Bottom of the lowest band, from local energies, in a tetragonal lattice with space group P4₂/m

A particle in the infinite continuum has H = −∇² + V, where

V = 1.5 C₁ − C₂ − 3 C₃
C₁ = cos x + cos y
C₂ = cos x cos z − cos y cos z
C₃ = sin x sin y cos z

The coordinates are the phases bᵢ·r of the cell's reciprocal basis, so ∇² = ∂x² + ∂y² + 0.25∂z², with energies in units of ħ²b₁²/2m. Reciprocal vectors G = (h, j, l) have integer entries, and |G|² = h² + j² + 0.25l². Bound the least energy E₀, which is measured from V's mean.

Bounds are rounded outwards (lower ones down, upper ones up). Percentages come from the printed numbers.

Term by term V ≥ −(1.5×2 + 1×2 + 3×1) = −8, and subdividing the cell proves V ≥ v = −3.96. To improve on E₀ ≥ −3.96, write H = (∇ + ∇S)†·(∇ + ∇S) + ε, with S real and periodic. Here ε = V + ∇²S − |∇S|² is the local energy of exp(−S). The first term is nonnegative and annihilates exp(−S), so min ε ≤ E₀ ≤ max ε (Barta).

Build S from C₁, C₂ and C₃. Each symmetrized wave C below has −∇²C = tC, so its coefficient in ∇Cᵢ·∇Cⱼ is that in CᵢCⱼ times (tᵢ + tⱼ − t)/2.

wave | t | size at most
C₁ | 1 | 2
C₂ | 1.25 | 2
C₃ | 2.25 | 1
C₄ = cos 2z | 1 | 1
C₅ = cos x cos y | 2 | 1
C₆ = cos x cos y cos 2z | 3 | 1
C₇ = cos 2x + cos 2y | 4 | 2
C₈ = cos 2x cos z − cos 2y cos z | 4.25 | 2
C₉ = cos(2x + y) + cos(x − 2y) | 5 | 2
C₁₀ = cos 2x cos 2z + cos 2y cos 2z | 5 | 2
C₁₁ = cos(2x − y) + cos(x + 2y) | 5 | 2
C₁₂ = cos(2x + y) cos z − cos(x − 2y) cos z | 5.25 | 2
C₁₃ = cos(2x − y) cos z − cos(x + 2y) cos z | 5.25 | 2
C₁₄ = cos(2x + y) cos 2z + cos(x − 2y) cos 2z | 6 | 2
C₁₅ = cos(2x − y) cos 2z + cos(x + 2y) cos 2z | 6 | 2
C₁₆ = cos 2x cos 2y | 8 | 1
C₁₇ = cos 2x cos 2y cos 2z | 9 | 1

C₁² = 1 + 2 C₅ + (1/2) C₇, so |∇C₁|² = 1 − (1/2) C₇
C₁C₂ = (1/2) C₈, so ∇C₁·∇C₂ = −(1/2) C₈
C₁C₃ = −(1/4) C₁₂ + (1/4) C₁₃, so ∇C₁·∇C₃ = (1/4) C₁₂ − (1/4) C₁₃
C₂² = 1/2 + (1/2) C₄ − C₅ − C₆ + (1/4) C₇ + (1/4) C₁₀, so |∇C₂|² = 5/8 + (3/8) C₄ − (1/4) C₅ + (1/4) C₆ − (3/16) C₇ − (5/16) C₁₀
C₂C₃ = −(1/8) C₉ + (1/8) C₁₁ − (1/8) C₁₄ + (1/8) C₁₅, so ∇C₂·∇C₃ = (3/32) C₉ − (3/32) C₁₁ + (5/32) C₁₄ − (5/32) C₁₅
C₃² = 1/8 + (1/8) C₄ − (1/8) C₇ − (1/8) C₁₀ + (1/8) C₁₆ + (1/8) C₁₇, so |∇C₃|² = 9/32 + (7/32) C₄ − (1/32) C₇ + (1/32) C₁₀ − (7/32) C₁₆ − (9/32) C₁₇

For S = s₁C₁ + s₂C₂ + s₃C₃, ε has mean −s₁² − 0.625 s₂² − 0.28125 s₃², and its terms include C₁ times 1.5 − s₁, C₂ times −1 − 1.25 s₂ and C₃ times −3 − 2.25 s₃.

The coefficients 1.5, −0.8 and −4/3 would make ∇²S cancel V. Tuned for a term-by-term estimate, S = −0.25 C₂ − 0.8 C₃ gives
ε = −0.2190625 + 1.5 C₁ − 0.6875 C₂ − 1.2 C₃ − 0.1634375 C₄ + 0.015625 C₅ − 0.015625 C₆ + 0.03171875 C₇ − 0.0375 C₉ − 0.00046875 C₁₀ + 0.0375 C₁₁ − 0.0625 C₁₄ + 0.0625 C₁₅ + 0.14 C₁₆ + 0.18 C₁₇.
The waves add up to at most 6.555 in size, so E₀ ≥ −6.78, which is no better than v.

Tuned for the true minimum, S = 0.55 C₁ − 0.32 C₂ − 0.73 C₃ gives
ε = −0.516378125 + 0.95 C₁ − 0.6 C₂ − 1.3575 C₃ − 0.154971875 C₄ + 0.0256 C₅ − 0.0256 C₆ + 0.187103125 C₇ − 0.176 C₈ − 0.0438 C₉ + 0.015346875 C₁₀ + 0.0438 C₁₁ + 0.20075 C₁₂ − 0.20075 C₁₃ − 0.073 C₁₄ + 0.073 C₁₅ + 0.116571875 C₁₆ + 0.149878125 C₁₇.
At (π/2, π/2, 0), ε ≈ −2.17, and subdivision proves −2.20 ≤ ε ≤ 2.2 everywhere.

Since min ε is concave in S, it can be maximized numerically, and then proved by subdivision. The listed waves join S in order of their terms' sizes in the last ε above. The shortfall is measured from the upper end of −1.7230 ≤ E₀ ≤ −1.7229, which Ritz's method and a Schur complement give in 564 fully symmetric functions (the ground state is positive, so it has that symmetry).

waves in S | rounded coefficients of C₁, C₂, C₃ | E₀ ≥ | relative shortfall | time
C₁, C₂ and C₃ | 0.56, −0.32, −0.74 | −2.191 | 27% | 0.1 s
+ C₁₂, C₁₃ | 0.61, −0.26, −0.77 | −2.161 | 25% | 0.3 s
+ C₄, C₇, C₈ | 0.74, −0.33, −0.85 | −1.946 | 13% | 3.3 s
+ C₉, C₁₄, C₁₅, C₁₆, C₁₇ | 0.75, −0.37, −0.94 | −1.845 | 7.1% | 0.4 s
+ C₅, C₆, C₁₀, C₁₁ | 0.75, −0.39, −0.94 | −1.829 | 6.2% | 0.5 s
+ 17 more from the previous row's ε | 0.86, −0.43, −1.0 | −1.772 | 2.8% | 0.95 s

Add one wave to C₁, C₂ and C₃ and optimize again, for six of the 14 others. C₄ with a rounded coefficient of −0.20 gives E₀ ≥ −2.022 (removing 36% of the shortfall), C₇ with 0.038 gives −2.142 (10%) and C₁₃ with −0.014 gives −2.162 (6.2%). C₈, C₁₂ and C₁₇ each remove little or nothing.

Second-order perturbation theory gives −1.5²×1/1 − 1²×(1/2)/1.25 − 3²×(1/8)/2.25 ≈ −3.150, which is provably too low, by about 83% of |E₀|.